Closed-form bounds for a C₂₁H₁₅ radical with four hexagons in the Hubbard model

The molecule is C₂₁H₁₅, with the SMILES [CH2]c1ccc2c(c1)c(C=C)cc1cc3ccccc3cc12. Its 21 carbons, numbered in that order, have one π orbital each, and the 24 bonds are 1–2–…–7, 8–9–10, 11–12–…–21, 2–7, 5–21, 6–8, 8–11, 12–21 and 14–19. The Hamiltonian is H = −t Σ hᵢⱼ + U Σ nᵢ↑nᵢ↓, where hᵢⱼ = Σσ (c†ᵢσ cⱼσ + h.c.) hops along a bond. Here t = 1 and U = 2, so energies are in units of t.

We bracket E₀, the lowest energy of this finite lattice model with 21 π electrons, from the bond graph and its spectrum. Working figures are rounded, while bounds come from interval arithmetic.

Bounds are rounded outwards (lower ones down, upper ones up), and working figures to the nearest. Gaps and percentages come from the printed bounds, and a percentage after “at least” is rounded down.

The graph is bipartite, with the 11 atoms 1, 3, 5, 7, 8, 10, 12, 14, 16, 18 and 20 on one sublattice and 10 on the other, so by Lieb's theorem the ground state has spin 1/2. Its adjacency matrix A has one zero eigenvalue, and the others are ±x, where y = x² solves y¹⁰ − 24y⁹ + 241y⁸ − … + 93 = 0. So x = 2.5186, 2.2228, 1.8665, 1.6864, 1.4337, 1.2342, 1.0662, 1, 0.7113 and 0.4078. Dropping the repulsion gives E₀ ≥ −2Σx ≥ −28.296.

At half filling the repulsion equals Σ(nᵢ − 1)². Shared equally among each atom's bonds, it leaves 24 dimers, whose lowest states are singlets at w/2 − √(w²/4 + 4), with w the mean of 2/degree over the two ends.

degrees | bonds | w | energy ≥
1 and 2 | 1 | 3/2 | −1.3861
1 and 3 | 1 | 4/3 | −1.4416
2 and 2 | 4 | 1 | −1.5616
2 and 3 | 13 | 5/6 | −1.6263
3 and 3 | 5 | 2/3 | −1.6943

These add up to −38.6875, worse than dropping the repulsion. Give each atom all of its repulsion and half of each hop. Its d neighbours act as one orbital with hopping √d/2, so that star's lowest energy is 0.5 − √(0.25 + d). With two of degree 1, 11 of degree 2 and eight of degree 3, E₀ ≥ −2×0.6181 − 11×1.0000 − 8×1.3028 = −22.6586.

Langer and Mattis's bound splits H − 10.5 by spin, into two copies of Tσ + 0.5Σsᵢ(nᵢσ − ½), where Tσ is one spin's hopping and sᵢ = 2nᵢ,−σ − 1 = ±1 is conserved. With s the diagonal matrix of those signs, each is at least −½tr√(A² + 0.25 − 0.5(As + sA)). Changing sign on one sublattice reverses only the last term, so by concavity it can be dropped:
E₀ ≥ 10.5 − tr√(A² + 0.25) ≈ 10.5 − 2(2.5678 + 2.2783 + 1.9323 + 1.7590 + 1.5184 + 1.3316 + 1.1776 + 1.1180 + 0.8695 + 0.6452) − 0.5 = −20.3954, and the certified bound is E₀ ≥ −20.396.

For upper bounds, let the two spins fill the negative levels of −A with opposite staggered potentials ±Δ. At Δ = 0.3, with ω = √(x² + Δ²), each eigenvalue ±x contributes −x²/ω to the hopping energy and Δ/ω to the total staggered moment.

x | eigenvalues | ω | x²/ω | Δ/ω
2.5186 | 2 | 2.536 | 2.501 | 0.118
2.2228 | 2 | 2.243 | 2.203 | 0.134
1.8665 | 2 | 1.890 | 1.843 | 0.159
1.6864 | 2 | 1.713 | 1.660 | 0.175
1.4337 | 2 | 1.465 | 1.403 | 0.205
1.2342 | 2 | 1.270 | 1.199 | 0.236
1.0662 | 2 | 1.108 | 1.026 | 0.271
1.0000 | 2 | 1.044 | 0.958 | 0.287
0.7113 | 2 | 0.772 | 0.655 | 0.389
0.4078 | 2 | 0.506 | 0.329 | 0.593
0.0000 | 1 | 0.300 | 0.000 | 1.000

The hopping energy is −27.554, and the moment per atom is m = 0.2921. Each atom's double occupancy is (1 − mᵢ²)/4, and uneven moments only lower the total, so this spin-density wave's repulsion is at most 10.5(1 − m²) ≈ 9.604, and E₀ ≤ −17.950. A self-consistent unrestricted determinant reaches −18.084, with |n↑ − n↓| = 0.74 (1), 0.41 (10), 0.35 (7), 0.30 (11), 0.28 (3), 0.27 (9, 13), 0.24 (20), 0.21 (4, 8), 0.20 (2, 5), 0.17 (6), 0.16 (15, 18), 0.14 (12, 17, 21), 0.13 (16) and 0.11 (14, 19) on the atoms in brackets.

A product of singlets puts the six-electron ground state on the hexagons {2, 3, 4, 5, 6, 7} and {12, 13, 14, 19, 20, 21} (at most −5.4094 each) and the two-electron one on 8–11, 9–10, 15–16 and 17–18 (1 − √5 = −1.2361 each), and leaves one electron on atom 1. The other eight bonds average to zero, so E₀ ≤ −15.763.

With the unrestricted determinant, −20.396 ≤ E₀ ≤ −18.084, a gap of 13% of that state's binding energy from separate atoms. A matrix-product state of bond dimension 200 reaches −19.384, so at least 56% of that gap is on the upper side. Redoing the closed-form constructions at other U gives:

U | E₀ ≥ | ≤ spin-density wave | ≤ product of singlets | gap to the best of these
0.5 | −25.939 | −25.676 | −21.612 | 1.0%
1 | −23.858 | −23.066 | −19.448 | 3.4%
4 | −15.490 | −10.966 | −10.651 | 41%
8 | −10.071 | −5.854 | −5.984 | 68%
16 | −5.680 | −2.981 | −3.105 | 83%